Weighted clusters for the spin-1/2 J–Q model on a 3/8-depleted simple cubic lattice, J = (0.5, 0.2, 1), Q = 0.5

Spins 1/2 sit on an infinite simple cubic lattice with 3/8 of its sites removed. Its 3D cell has five sites (A1, A2, B1, B2, C), and B2(−1,0,0) is B2 shifted by (−1,0,0) cells. Each cell's ten bonds form three symmetry classes:
class 1, J₁ = 0.5: A1–B2, A1–B2(−1,0,0), A2–B1, A2–B1(−1,0,0) (making chains)
class 2, J₂ = 0.2: B1–C, B1–C(−1,0,0), B2–C(0,1,0), B2–C(−1,1,0) (making one-dimensional strands)
class 3, J₃ = 1: A1–A2, A1–A2(0,0,−1) (making chains)
H = Σ J Sᵢ·Sⱼ − Q Σ R counts each bond once, with Q = 0.5 and ħ = 1. Each cell has a term R on the rings A1–B2(−1,0,0)–C(−1,1,0)–B2 and A2–B1(−1,0,0)–C(−1,0,0)–B1. On a ring 1–2–3–4, R = Π₁₂Π₃₄ + Π₁₄Π₂₃, with the singlet projector Πᵢⱼ = 1/4 − Sᵢ·Sⱼ. Bound the ground-state energy per site, e.

Bounds are rounded outwards (lower ones down, upper ones up). Unless stated otherwise, gaps and percentages come from the printed numbers.

Let c₁, c₂, c₃ be the means of ⟨S·S⟩ over each class and r that of ⟨R⟩ over the rings. Then e = 0.4 c₁ + 0.16 c₂ + 0.4 c₃ − 0.2 r. One bond has S·S = −3/4, 1/4 at total spin 0, 1, with levels −0.375, 0.125 in class 1; −0.15, 0.05 in class 2; −0.75, 0.25 in class 3. R lies between 0 and 3/2. Term by term, e ≥ −(4/5) × 0.375 − (4/5) × 0.15 − (4/5) × 0.75 = −1.0200.

Any state bounds e from above. These repeat a unit along the given cell vectors, perhaps with commuting or disjoint gates on top, so that interval arithmetic can evaluate them on the infinite lattice.
optimized unit | repeated by | e ≤
ten unentangled spins | (1,0,0) (0,2,1) (0,0,1) | −0.34 + 10⁻⁶
one 10-site cluster | (1,0,0) (0,2,1) (0,0,1) | −0.3974
one 10-site cluster joined by two 4-site gates | (1,0,0) (0,2,1) (0,0,1) | −0.4359

For Anderson's cluster bound, spread one cell's total couplings, 2 for c₁, 0.8 for c₂, 2 for c₃ and −1 for r, over the matching terms in a cluster, to make an operator W. Averaged over its symmetry copies, ⟨W⟩ = 5e in the ground state, so e ≥ λ/5 for its lowest eigenvalue λ. The weights can be tuned, and other terms added with weights that cancel over equivalent places, since neither changes that average. These are five of 38 clusters tried with tuned weights, each the best trade-off of bound and simplicity in its size range, except IV, picked as a weaker contrast:
I, a class-1 bond with its six neighbours: A1, B2, B2(−1,0,0), C(−1,1,0), A1(1,0,0), C(0,1,0), A2, A2(0,0,−1)
II, B1 with its four neighbours and five further sites: B1, A2, A2(1,0,0), C(−1,0,0), C, B1(−1,0,0), B1(1,0,0), B2(0,−1,0), A1, A1(0,0,1)
III, B1 with its four neighbours and eight further sites: B1, A2, A2(1,0,0), C(−1,0,0), C, B1(−1,0,0), B1(1,0,0), B2(0,−1,0), B2(−1,−1,0), A1, A1(0,0,1), A1(1,0,0), A1(1,0,1)
IV, C with its four neighbours and eight further sites: C, B1, B1(1,0,0), B2(0,−1,0), B2(1,−1,0), A2(1,0,0), A1(1,−1,0), C(1,0,0), C(−1,0,0), A1(1,0,0), A1(1,0,1), A2(1,−1,0), A2(1,−1,−1)
V, B1 with its four neighbours and eleven further sites: B1, C, C(−1,0,0), B2(0,−1,0), A2, A2(1,0,0), B1(1,0,0), B1(−1,0,0), B2(1,−1,0), B2(−1,−1,0), A1(0,−1,0), A1(1,−1,0), A1, A1(1,0,0), A1(0,0,1), A1(1,0,1)

The table has certified lower bounds on e, with the number of free weights in brackets. The gap is from a row's best bound to the best trial state's energy, relative to 0.4109, that state's depth below the infinite-temperature energy −0.025.
cluster | sites | bonds by class | equal weights | tuned weights | added pair terms | added four-site terms | gap | seconds
I | 8 | 3+3+2 | −0.5812 | −0.5396 (4) | −0.5393 (7) | −0.5389 (23) | 25% | 0.2
II | 10 | 4+6+2 | −0.5842 | −0.5284 (9) | −0.5246 (17) | −0.5243 (126) | 22% | 3
III | 13 | 4+7+4 | −0.5388 | −0.5137 (11) | −0.5010 (34) | not run | 16% | 5
IV | 13 | 4+8+4 | −0.5405 | −0.5390 (1) | none free | none free | 25% | 0.8
V | 16 | 8+8+4 | −0.5529 | −0.5085 (7) | −0.4982 (23) | not run | 15% | 30
On V, tuned weights close 38% of the gap from −0.5529 and added pair terms 8.8%. The 10 sites of II beat the 13 of IV by 0.0147.

Number the sites of V from 1 to 16. Each row's terms share its weight evenly.
for | terms | equal weight | mean in a ground state of that W | tuned weight
c₁ | 1–5, 1–6 | 0.5 | −0.273 | 1.85
c₁ | 4–11, 4–12 | 0.5 | −0.321 | −0.07
c₁ | 5–8, 6–7 | 0.5 | −0.344 | 0.36
c₁ | 9–12, 10–11 | 0.5 | −0.610 | −0.14
c₂ | 1–2, 1–3 | 0.2 | −0.330 | 0.82
c₂ | 2–4, 3–4 | 0.2 | −0.340 | 0.17
c₂ | 2–7, 3–8 | 0.2 | −0.342 | −0.33
c₂ | 2–9, 3–10 | 0.2 | −0.312 | 0.14
c₃ | 5–13, 5–15, 6–14, 6–16 | 2 | −0.406 | 2
r | 5–8–3–1, 6–1–2–7 | −0.5 | 0.792 | −0.79
r | 11–10–3–4, 12–4–2–9 | −0.5 | 1.033 | −0.21
Equal weights let c₁ be −0.610 on 9–12 but −0.273 on the equivalent 1–5. Tuning gives these two terms the weights −0.070 and 0.93, and both means become −0.356 in a mixture of the tuned W's lowest states. For total Sᶻ = 0, 1, 2, 3, 4, W's lowest levels are −2.5424, −2.5424, −2.5424, −2.5361, −2.5083, and no other sector goes below the least of them. With these rounded weights, interval Cholesky factorization proves W ≥ −2.5424, so e ≥ −0.5085.

That optimum still tells apart operators that the lattice makes equivalent. Added terms equalize the sets (a), (b) and (c) in turn, each the best of up to four tried, using four of the 16 further free weights.
set | added terms | mean just before its turn | weight
(a) | S·S on 5–6 | 0.163 | −0.261
(a) | S·S on 11–12 | 0.224 | 0.035
(a) | S·S on 13–14, 15–16 | 0.219 | 0.226
(b) | S·S on 1–13, 1–14, 1–15, 1–16 | 0.173 | −0.662
(b) | S·S on 7–14, 7–16, 8–13, 8–15 | 0.233 | 0.662
(c) | S·S on 5–9, 6–10 | −0.153 | 0.02
(c) | S·S on 7–11, 8–12 | −0.308 | −0.02
The eleven earlier weights are now 1.65, 0.002, 0.484, −0.136, 0.78, 0.25, −0.382, 0.152, 2, −0.804, −0.196. With this rounding, W ≥ −2.4995, so e ≥ −0.4999, a gain of 0.0086. With unrounded weights, the three steps bring 33.2%, 62.4% and 4.4% of the gain. The table's −0.4982 comes from a separate certificate, with all 23 free weights tuned to seven decimals.

The best lower bound is the table's entry for V with added pair terms, whose certificate isn't printed. So −0.4982 ≤ e ≤ −0.4359, which is 0.0959 to 0.1582 below the unentangled state's −0.34. Diagonalizing 20 sites with periods (2,0,0) (0,1,0) (0,0,2) gives an uncertified −0.4658.
uncertified mean | optimum of cluster V | best trial state | difference × coefficient in e
c₁ | −0.3496 | −0.3398 | 0.0039
c₂ | −0.3275 | −0.2638 | 0.0102
c₃ | −0.3459 | −0.3257 | 0.0081
r | 0.8380 | 0.6376 | 0.0401
The last column adds up to 0.0623, which is cluster V's gap.

Retuning cluster III, without added terms, at other values of Q gives these bounds, beside its uncertified means:
Q | e ≥ | c₁ | c₂ | c₃ | r
−0.1 | −0.3199 | −0.31 | −0.34 | −0.42 | 0.66
0.1 | −0.3788 | −0.34 | −0.35 | −0.39 | 0.79
0.3 | −0.4447 | −0.35 | −0.35 | −0.37 | 0.85
0.7 | −0.5842 | −0.35 | −0.34 | −0.35 | 0.89
0.9 | −0.6557 | −0.35 | −0.34 | −0.34 | 0.90
1.3 | −0.8003 | −0.35 | −0.34 | −0.33 | 0.91
Used as a trial state at another Q, the original ground state has energy e + (−0.4 r)(Q − 0.5), which can't be below that row's bound. Since e ≤ −0.4359, Q = 1.3 gives r ≤ (−0.8003 + 0.4359)/(−0.32) ≤ 1.139 and Q = −0.1 gives r ≥ (−0.3199 + 0.4359)/0.24 ≥ 0.483.